Order of two Bloch levels at Γ in a hexagonal lattice with plane group p3m1

A particle in the infinite continuum has H = −∇² + V, with

V = −0.1 C₁ − 0.05 C₂ + 0.05 C₃
C₁ = sin x − sin y − sin(x − y)
C₂ = cos 2x + cos 2y + cos(2x − 2y)
C₃ = sin 2x − sin 2y − sin(2x − 2y)

The coordinates are the phases bᵢ·r of the cell's reciprocal basis, so ∇² = ∂x² + ∂x∂y + ∂y², with energies in units of ħ²b₁²/2m. Reciprocal vectors G = (h, j) have integer entries, and |G|² = h² + hj + j².

At Bloch vector k = (0, 0), sector A is even under (x, y) → (−x + y, y) and (−y, −x). Sector B is odd under (−y, −x) and (−x + y, y). Bound their lowest levels, E_A and E_B, and Δ = E_B − E_A.

Bounds are rounded outwards (lower ones down, upper ones up). Percentages and bounds on Δ come from the printed numbers.

Term by term V ≥ −(0.1×3 + 0.05×3 + 0.05×3) = −0.6, and subdividing the cell proves V ≥ v = −0.315.

Sector A has symmetrized waves of kinetic energy 0, 1, 1, …, of which ten are needed.

function | kinetic energy t | mean square
f₁ = 1 | 0 | 1
f₂ = cos x + cos y + cos(x − y) | 1 | 3/2
f₃ = sin x − sin y − sin(x − y) | 1 | 3/2
f₄ = cos(2x − y) + cos(x − 2y) + cos(x + y) | 3 | 3/2
f₅ = cos 2x + cos 2y + cos(2x − 2y) | 4 | 3/2
f₆ = sin 2x − sin 2y − sin(2x − 2y) | 4 | 3/2
f₇ = cos(3x − 2y) + cos(3x − y) + cos(2x − 3y) + cos(2x + y) + cos(x − 3y) + cos(x + 2y) | 7 | 3
f₈ = sin(3x − 2y) − sin(3x − y) + sin(2x − 3y) − sin(2x + y) − sin(x − 3y) + sin(x + 2y) | 7 | 3
f₉ = cos 3x + cos 3y + cos(3x − 3y) | 9 | 3/2
f₁₀ = sin 3x − sin 3y − sin(3x − 3y) | 9 | 3/2

C₁f₁ = f₃
C₂f₁ = f₅
C₃f₁ = f₆
Vf₁ = −0.1 f₃ − 0.05 f₅ + 0.05 f₆
C₁f₃ = (3/2) f₁ − f₂ + f₄ − (1/2) f₅
C₂f₃ = −(1/2) f₃ + (1/2) f₈ + (1/2) f₁₀
C₃f₃ = (1/2) f₂ − f₄ + (1/2) f₇ − (1/2) f₉
Vf₃ = −0.15 f₁ + 0.125 f₂ + 0.025 f₃ − 0.15 f₄ + 0.05 f₅ + 0.025 f₇ − 0.025 f₈ − 0.025 f₉ − 0.025 f₁₀

So f₁ has energy θ = 0, and squared couplings (after normalization) w₃ = 0.1²×(3/2) = 0.015, w₅ = 0.05²×(3/2) = 0.00375 and w₆ = 0.05²×(3/2) = 0.00375. Orthogonal to f₁ and f₃, H ≥ t + v ≥ 1 − 0.315 = 0.685. So E = −0.0167 is a lower bound if the Schur complement of H − E on f₁ and f₃ is nonnegative. Each other function lowers that by at most the product of its couplings over t + v − E, which leaves [[a, b], [b, c]], with
a = 0.0167 − 0.0075/3.7017 ≥ 0.01467
c = 1.56255 − 0.0234375/0.7017 − 0.03375/2.7017 − 0.00375/3.7017 − 0.00375/6.7017 − 0.001875/8.7017 ≥ 1.51486
|b| = |−0.15 + 0.00375/3.7017| ≤ 0.14899
As a > 0 and ac ≥ b², E_A ≥ −0.0167. From above, f₁ + u f₃ has energy (−0.3 u + 1.5375 u²)/(1 + 1.5 u²), and u = 0.096 gives E_A ≤ −0.0144.

Sector B starts at t = 3, 7, 7, …, of which ten are needed.

function | t | mean square
g₁ = sin(2x − y) − sin(x − 2y) − sin(x + y) | 3 | 3/2
g₂ = cos(3x − 2y) − cos(3x − y) − cos(2x − 3y) + cos(2x + y) + cos(x − 3y) − cos(x + 2y) | 7 | 3
g₃ = sin(3x − 2y) + sin(3x − y) − sin(2x − 3y) − sin(2x + y) − sin(x − 3y) − sin(x + 2y) | 7 | 3
g₄ = sin(4x − 2y) − sin(2x − 4y) − sin(2x + 2y) | 12 | 3/2
g₅ = cos(4x − 3y) − cos(4x − y) − cos(3x − 4y) + cos(3x + y) + cos(x − 4y) − cos(x + 3y) | 13 | 3
g₆ = sin(4x − 3y) + sin(4x − y) − sin(3x − 4y) − sin(3x + y) − sin(x − 4y) − sin(x + 3y) | 13 | 3
g₇ = cos(5x − 3y) − cos(5x − 2y) − cos(3x − 5y) + cos(3x + 2y) + cos(2x − 5y) − cos(2x + 3y) | 19 | 3
g₈ = sin(5x − 3y) + sin(5x − 2y) − sin(3x − 5y) − sin(3x + 2y) − sin(2x − 5y) − sin(2x + 3y) | 19 | 3
g₉ = cos(5x − 4y) − cos(5x − y) − cos(4x − 5y) + cos(4x + y) + cos(x − 5y) − cos(x + 4y) | 21 | 3
g₁₀ = sin(5x − 4y) + sin(5x − y) − sin(4x − 5y) − sin(4x + y) − sin(x − 5y) − sin(x + 4y) | 21 | 3

C₁g₁ = (1/2) g₂
C₂g₁ = −(1/2) g₃ + (1/2) g₆
C₃g₁ = (1/2) g₂ + (1/2) g₅
Vg₁ = −0.025 g₂ + 0.025 g₃ + 0.025 g₅ − 0.025 g₆
C₁g₂ = g₁ − (1/2) g₃ + g₄ − (1/2) g₆
C₂g₂ = −(1/2) g₅ − (1/2) g₇ + (1/2) g₉
C₃g₂ = g₁ − (1/2) g₆ + (1/2) g₈ − (1/2) g₁₀
Vg₂ = −0.05 g₁ + 0.05 g₃ − 0.1 g₄ + 0.025 g₅ + 0.025 g₆ + 0.025 g₇ + 0.025 g₈ − 0.025 g₉ − 0.025 g₁₀

Here θ = 3, and w₂ = 0.025²×2 = 0.00125, w₃ = 0.025²×2 = 0.00125, w₅ = 0.025²×2 = 0.00125 and w₆ = 0.025²×2 = 0.00125. Keeping g₁ and g₂, with E = 2.999 below 7 − 0.315:
a = 0.001 − 0.00125/3.686 − 0.0025/9.686 ≥ 0.0004
c = 8.002 − 0.005/3.686 − 0.01/8.686 − 0.0025/9.686 − 0.0025/15.686 − 0.0025/17.686 ≥ 7.99893
|b| = |−0.05 − 0.0025/3.686| ≤ 0.05068
As a > 0 and ac ≥ b², E_B ≥ 2.999. From above, g₁ + u g₂ has energy (3 − 0.1 u + 14 u²)/(1 + 2 u²), and u = 0.0062 gives E_B ≤ 2.9997.

So far 3.0134 ≤ Δ ≤ 3.0164, which already puts A lower. Now let P project on a sector's n functions of least kinetic energy, listed above or not. Ritz's upper bound ignores the rest. Schur's lower bound keeps the couplings to them, but lowers V to −0.315 among them. Aronszajn's lowers W = V + 0.315 ≥ 0 to WP(PWP)⁻¹PW, and also bounds the second level, which Temple's inequality needs.

sector | n | Ritz (upper) | Schur | Aronszajn | Temple | (upper − best lower)/splitting | time
A | 1 | 0.000 | −0.024 | −0.022 | −0.033 | 0.73% | 2 ms
A | 3 | −0.0146 | −0.0167 | −0.0166 | −0.0227 | 0.066% | 2 ms
A | 8 | −0.0164411 | −0.0164446 | −0.0164446 | −0.0164747 | 0.00012% | 3 ms
B | 1 | 3.00000 | 2.99906 | 2.99906 | 2.99864 | 0.031% | 2 ms
B | 3 | 2.99937 | 2.99910 | 2.99910 | 2.99872 | 0.0090% | 3 ms
B | 8 | 2.99911459 | 2.99911455 | 2.99911455 | 2.99911446 | 1.3×10⁻⁶% | 3 ms

Hence 3.01555565 ≤ Δ ≤ 3.01555919, and A is lower. Among all the levels at this k (uncertified), E_A is band 1.

First-order perturbation theory gives Δ = 3. Second order gives 0 − 0.015/1 − 0.0075/4 ≈ −0.016875 for A, which is provably too low, by about 0.014% of |Δ|. For B it gives 3 − 0.0025/4 − 0.0025/10 ≈ 2.999125, which is provably too high, by about 0.00035% of |Δ|.

Against E_A ≈ −0.016444 (from a more precise calculation), at n = 3 the Ritz value, −0.014650, is 0.001794 too high and the Schur bound, −0.016603, is 0.000159 too low. The omitted part of the state has mean kinetic energy 3.9 and mean potential 0.002 (uncertified), where the bound assumes −0.315. Giving every omitted function the least of their kinetic energies, 3, makes the Schur bound −0.017295, which multiplies its error by 5.4. Using the floor −0.6 instead makes the Schur bound −0.016769, which multiplies its error by 2.0.